Moment hierarchy for the spin-3/2 Heisenberg model on the anisotropic honeycomb lattice, J = (0.5, 1)

Spins 3/2 sit on the infinite anisotropic honeycomb lattice. Its 2D cell has two sites (A1, A2), and A2(−1,0) is A2 shifted by (−1,0) cells. Each cell's three bonds form two symmetry classes:
class 1, J₁ = 0.5: A1–A2, A1–A2(−1,0) (making chains)
class 2, J₂ = 1: A1–A2(0,−1) (making dimers)
H = Σ J Sᵢ·Sⱼ counts each bond once, with ħ = 1. Bound the ground-state energy per site, e.

Bounds and proved ranges are rounded outwards (lower ends down, upper ends up), and a tiny safety margin can shift even round values. Gaps and percentages come from the printed numbers.

Let c₁, c₂ be the means of ⟨S·S⟩ over each class. Then e = 0.5 c₁ + 0.5 c₂. Squares give a first bound. Their four-spin terms cancel by S×S = iS, and an unbonded pair is given its extreme S·S.
Let S be A1's spin, and L₁ the sum over A2, A2(−1,0) and L₂ the spin of A2(0,−1). For U = −3.6 S − 0.7 L₁ − 1.5 L₂ + iS×(0.5 L₁ + L₂) and V = 5.5 + S·(0.5 L₁ + L₂),
  0 ≤ U†·U + V² = 78.85 + 13.19 S·L₁ + 25S·L₂ + 1.4275 L₁² + 5.85 L₁·L₂ + 6L₂².
On average S·L₁ = 2c₁, S·L₂ = c₂, L₁² ≤ 12, L₁·L₂ ≤ 4.5 and L₂² = 3.75, so 26.38 c₁ + 25c₂ ≥ −144.805.
Multiplying by 0.01895 gives e ≥ −2.74406 + R, with the remainder R = 0.0001 c₁ + 0.02625 c₂ (rounded away from zero). Since c₁ ≥ −15/4 and c₂ ≥ −15/4, R ≥ −0.09882. So e ≥ −2.8429.

Any state bounds e from above. These repeat a unit along the given cell vectors, perhaps with commuting or disjoint gates on top, so that interval arithmetic can evaluate them on the infinite lattice.
optimized unit | repeated by | e ≤
two unentangled spins | (1,0) (0,1) | −2.25 + 10⁻⁶
two spins with 3 commuting gates exp(−iθSᶻSᶻ), one a bond, in local axes | (1,0) (0,1) | −2.5536
one 8-site cluster | (2,−2) (1,1) | −2.5471
one 8-site cluster joined by three 2-site gates | (2,−2) (1,1) | −2.5954

The matrix ⟨P†Q⟩ over any list of operators is positive semidefinite in every state. A ground state averaged over symmetries keeps its energy, so entries can be equated under translations and 4 point operations, and many vanish or coincide by spin symmetries and time reversal. Optimizing over the remaining entries, or moments, is a semidefinite program, whose dual certificate is verified in interval arithmetic. The list is centred on A1, with 1 included, and reach is the sum of an operator's sites' distances from the centre, in bonds. For example, with A1, A2, A2(0,−1) as sites 0 to 2, the matrix's real part, summed over components, includes
P \ Q | S₀ | S₁ | S₂ | iS₀×S₁ | iS₀×S₂
S₀ | 15/4 | c₁ | c₂ | −c₁ | −c₂
S₁ | c₁ | 15/4 | ⟨S₁·S₂⟩ | c₁ | 0
S₂ | c₂ | ⟨S₁·S₂⟩ | 15/4 | 0 | c₂
iS₀×S₁ | −c₁ | c₁ | 0 | 225/16 − c₁ − ⟨(S₀·S₁)²⟩ | (15/4)⟨S₁·S₂⟩ − Re⟨(S₀·S₁)(S₀·S₂)⟩
iS₀×S₂ | −c₂ | 0 | c₂ | (15/4)⟨S₁·S₂⟩ − Re⟨(S₀·S₁)(S₀·S₂)⟩ | 225/16 − c₂ − ⟨(S₀·S₂)²⟩

rung | operators added (how many) | moments | e ≥ | relative gap to −2.5954 | uncertified c₁, c₂ | seconds
1 | Sᵢ to reach 1 (4) | 4 | −3.7501 | 44% | −3.75, −3.75 | <0.1
2 | Sᵢ to reach 7 (85) | 124 | −3.7501 | 44% | −3.75, −3.75 | <0.1
3 | Sᵢ·Sⱼ on bonds to reach 9 (57) | 230 | −3.7501 | 44% | −3.75, −3.75 | 0.1
4 | Sᵢ×Sⱼ on bonds to reach 7 (36) | 356 | −2.6839 | 3.4% | −2.37, −3.00 | 0.4
5 | rank-2 SᵢSⱼ on bonds to reach 7 (36) | 356 | −2.6839 | 3.4% | −2.37, −3.00 | 0.5
6 | products of spins two steps apart to reach 4 (81) | 919 | −2.6620 | 2.6% | −2.36, −2.97 | 0.9
7 | three-spin products to reach 3 (36) | 1391 | −2.6518 | 2.2% | −2.34, −2.97 | 2
8 | Sᵢ to reach 8 (109); Sᵢ·Sⱼ on bonds to reach 15 (144); Sᵢ×Sⱼ on bonds to reach 15 (144); rank-2 SᵢSⱼ on bonds to reach 15 (144); products of spins two steps apart to reach 10 (405); three-spin products to reach 8 (132) | 5722 | −2.6451 | 1.9% | −2.33, −2.96 | 140
Rank 2 is the symmetric traceless part of the tensor product, and pairs two steps apart get all three products. Three-spin products live on connected triples, as Sᵢ(Sⱼ·Sₖ) and Sᵢ·(Sⱼ×Sₖ). The levels of a two-arm star require 2c₁ ≥ −6, but rungs 1, 2 and 3 have −7.50, −7.50 and −7.50. Rung 4 has −4.74.

Starting from rung 7's −2.6518, each group of operators is either dropped or extended by one shell, and the extensions' gains were used to choose rung 8:
operators | e ≥ if dropped | next reach (how many) | moments | e ≥ if extended
Sᵢ | −2.6923 | 8 (109) | 1549 | −2.6503
Sᵢ·Sⱼ on bonds | −2.6589 | 11 (81) | 1490 | −2.6517
Sᵢ×Sⱼ on bonds | −2.6830 | 9 (57) | 1556 | −2.6499
rank-2 SᵢSⱼ on bonds | −2.6518 | 9 (57) | 1556 | −2.6518
products of spins two steps apart | −2.6617 | 6 (162) | 1793 | −2.6506
three-spin products | −2.6620 | 5 (48) | 1549 | −2.6515
Dropping Sᵢ costs most, 0.0405 or 72% of that rung's gap. Of the extensions that were run, that of Sᵢ×Sⱼ on bonds gains most, 0.0019 or 3.4% of that rung's gap.

Rung 8 raises the −2.8429 worked out above to −2.6451, with a separate certificate that isn't printed. So −2.6451 ≤ e ≤ −2.5954, which is 0.3454 to 0.3951 below the unentangled state's −2.25. Quantum Monte Carlo on 968 sites at temperature 1/20 gives an uncertified −2.6260 ± 0.0006, 38% of the way from the lower bound to the upper. Minimizing and maximizing a mean under rung 7 and e ≤ −2.5954 bounds it too.
symmetry-averaged mean | rung 8, uncertified | best trial state | proved range
c₁ | −2.327 | −2.257 | −2.610 to −1.922
c₂ | −2.963 | −2.933 | −3.269 to −2.581
S·S on A1–A1(1,0) (2 steps) | 1.827 | not run | 1.192 to 2.148
S·S on A1–A1(0,1) (2 steps) | 1.924 | not run | 1.554 to 2.154
S·S on A1–A2(1,−1) (3 steps) | −1.820 | not run | −2.292 to −1.129
S·S on A1–A2(−1,1) (3 steps) | −1.826 | not run | −2.422 to −0.996
S·S on A1–A1(1,1) (4 steps) | 1.697 | not run | not run

At other values of J₁, rung 7 and a state with commuting gates, its repeating unit and angles chosen afresh for each row, give these bounds, beside the rung's uncertified means:
J₁ | e ≥ | e ≤ | relative gap | c₁ | c₂ | S·S on A1–A1(1,0)
−0.1 | −1.9021 | −1.7158 | 11% | 0.62 | −3.68 | 0.35
0.1 | −1.9046 | −1.7203 | 11% | −0.72 | −3.66 | 0.41
0.3 | −2.2123 | −2.1096 | 4.9% | −2.01 | −3.22 | 1.57
0.7 | −3.1355 | −3.0279 | 3.6% | −2.49 | −2.79 | 1.94
0.9 | −3.6418 | −3.5198 | 3.5% | −2.57 | −2.66 | 1.98
1.3 | −4.6907 | −4.5317 | 3.5% | −2.66 | −2.46 | 2.01